Temple's bound for He₄H₃¹⁰⁺ as a piece of the square lattice

Nuclei 1–7, of charges 2, 1, 2, 1, 2, 1, 2, are fixed in the xy plane at (0,0), (0,1), (0,2), (1,1), (2,0), (2,1) and (2,2), in units of 1.2. An electron in ℝ³, at distances r₁, …, r₇ from them, has H = −½Δ − 2/r₁ − 1/r₂ − 2/r₃ − 1/r₄ − 2/r₅ − 1/r₆ − 2/r₇ in atomic units. We enclose its ground energy E from a trial function's mean ⟨H⟩ and variance σ².

Bounds are rounded outwards (lower ones down, upper ones up), and gaps come from the printed numbers. Each basis's ⟨H⟩ and Eckart's numerator are rounded up, and ρ and Eckart's denominator down.

The point group D₂h makes the sites within {1,3,5,7} and {2,6} equivalent. The distances, which the sums use unrounded, are
site | to 1 | to 2 | to 3 | to 4 | to 5 | to 6 | to 7 | others' charge/distance, summed | ⟨H⟩ in its 1s orbital
1 | 0 | 1.2 | 2.4 | 1.70 | 2.4 | 2.68 | 3.39 | 4.05 | −6.02
2 | 1.2 | 0 | 1.2 | 1.2 | 2.68 | 2.4 | 2.68 | 6.07 | −5.71
4 | 1.70 | 1.2 | 1.70 | 0 | 1.70 | 1.2 | 1.70 | 6.38 | −6.12

The ground state has no node, so the group leaves it unchanged, and all trial functions below are invariant too. If ρ is at most the next level of that symmetry, then ⟨(H−E)(H−ρ)⟩ ≥ 0, so E ≥ ⟨H⟩ − σ²/(ρ − ⟨H⟩) once ⟨H⟩ < ρ. Birman–Schwinger with N Sturmian shells on each of the 7 sites and a bounded tail certifies these floors under the first three such levels:
N | lowest | second | third | time
2 | −12.6 | −9.66 | −9.31 | 40 ms
4 | −7.72 | −6.51 | −5.40 | 40 ms
6 | −7.08 | −5.70 | −4.75 | 60 ms
8 | −7.00 | −5.48 | −4.66 | 0.1 s
12 | −6.97 | −5.39 | −4.63 | 0.9 s
16 | −6.962 | −5.366 | −4.618 | 5.1 s
So take ρ = −5.37.

As a first trial function u, add up
4e^(−1.2rᵢ²) + 5e^(−8rᵢ²) for i = 1,3,5,7;
5e^(−1.2rᵢ²) + 3e^(−8rᵢ²) for i = 2,6;
2e^(−0.25r₄²) + 10e^(−1.2r₄²) + 3e^(−8r₄²).
With T = −½Δ and V = T − H, normalized u has ⟨T⟩ = 1.03, ⟨V⟩ = 7.91, ‖Tu‖² = 4.44, 2⟨Tu,Vu⟩ = 23.68 and ⟨V²⟩ = 68.37. So ⟨H⟩ is in [−6.89, −6.88] and σ² = ‖Hu‖² − ⟨H⟩² ≈ 4.44 − 23.68 + 68.37 − 47.35, from unrounded integrals, is at most 1.78, which gives E ≥ −6.89 − 1.78/1.51 ≥ −8.07.

Now give each site Gaussians with exponents 0.06×2.5ʲ, j = 0–31 for s, 1–10 for p, 1–6 for d and 2–4 for f, and keep their combinations of that symmetry; the interval integrals take 26 s. Temple uses the Ritz vector, and Lehmann's bound is Temple's maximized over the basis, which grows in j or in angular momentum, whichever gives the smaller σ². The split is the percentage of σ² within 0.08 of a site, from 0.08 to 0.8, and beyond 0.8 (uncertified).
basis | size | ⟨H⟩ | σ² ≤ | split | Temple | Lehmann | its gap/(−E)
s, j≤3 | 12 | −6.810 | 1.96 | 37/52/11 | −8.18 | −7.81 | 14%
s, j≤6 | 21 | −6.927 | 1.54 | 78/19/3 | −7.92 | −7.41 | 6.9%
s, j≤10 | 33 | −6.931 | 0.471 | 59/30/11 | −7.24 | −7.13 | 2.9%
s, j≤15 | 48 | −6.931 | 0.231 | 17/60/23 | −7.08 | −7.06 | 1.9%
sp, j≤15 | 78 | −6.9541 | 0.0598 | 53/30/17 | −6.992 | −6.983 | 0.42%
spd, j≤15 | 120 | −6.9565 | 0.0309 | 97/2/1 | −6.976 | −6.969 | 0.18%
spd, j≤20 | 135 | −6.95657 | 0.00396 | 77/15/8 | −6.9591 | −6.9588 | 0.032%
spd, j≤25 | 150 | −6.956576 | 0.00131 | 31/45/24 | −6.95741 | −6.95723 | 0.0094%
spdf, j≤25 | 168 | −6.956605 | 0.000596 | 58/24/18 | −6.95699 | −6.95692 | 0.0045%
spdf, j≤31 | 186 | −6.956605 | 0.000310 | 19/45/36 | −6.95681 | −6.95675 | 0.0021%
In the last row Temple's bound is 0.000310/1.59 ≈ 0.00019 under ⟨H⟩, and beats the Sturmian floor −6.962.

Raising the top exponent from 55879 to 5.5×10⁶ divides σ² by 7.8 and lifts Temple's bound by 0.017, while the unrounded ⟨H⟩ moves by 2×10⁻⁸. A missing cusp costs variance in proportion to (charge × ψ)² at the site. The best ψ has |ψ| = 0.45 at {1,3,5,7}, |ψ| = 0.42 at {2,6} and |ψ| = 0.61 at {4}, which, counting every site, predicts shares of 82%, 9% and 9%; within 0.08 of the sites, the row spd, j≤15 has 82%, 9% and 9%. In the row s, j≤6, Lehmann's vector cuts Temple's error, measured from −6.956605, 2.1-fold although only 84% of it is the wanted state; 15% is the last row's second Ritz state, at −5.35.

Leaving out some of the 186 functions moves the two unrounded bounds as follows:
left out | ⟨H⟩ rises by | Lehmann falls by
j>10 | 1.9×10⁻⁵ | 0.073
exponents up to 0.15 | 1.2×10⁻⁶ | 5.2×10⁻⁶
p | 0.0014 | 0.017
d | 0.0012 | 0.0074
f | 2.9×10⁻⁵ | 0.00031
those on {1,3,5,7} | 0.076 | 0.040
those on {2,6} | 0.015 | 0.13
those on {4} | 0.014 | 0.0098

The second level's floor from N = 2, −9.66, is under E itself and can't serve as ρ. With ρ = −6.51 from N = 4, Temple's last gap would be 0.00069 in place of 0.00019. Ignoring symmetry, ρ couldn't exceed the first excited level, about −6.437 (uncertified), which would widen the gap at least 3.0-fold. Lehmann's method with two levels under ρ = −4.62 gives E ≥ −6.95670. Its floor for the second level of this symmetry, with the second Ritz value, puts that level in [−5.35081, −5.35046], which is [1.60579, 1.60624] above E. By Eckart's inequality, at most (⟨H⟩ − E)/(ρ − E) ≤ 9.5×10⁻⁵/1.58 ≤ 6.1×10⁻⁵ of the last Ritz vector's squared norm lies outside the true state. Altogether −6.9567 ≤ E ≤ −6.956605.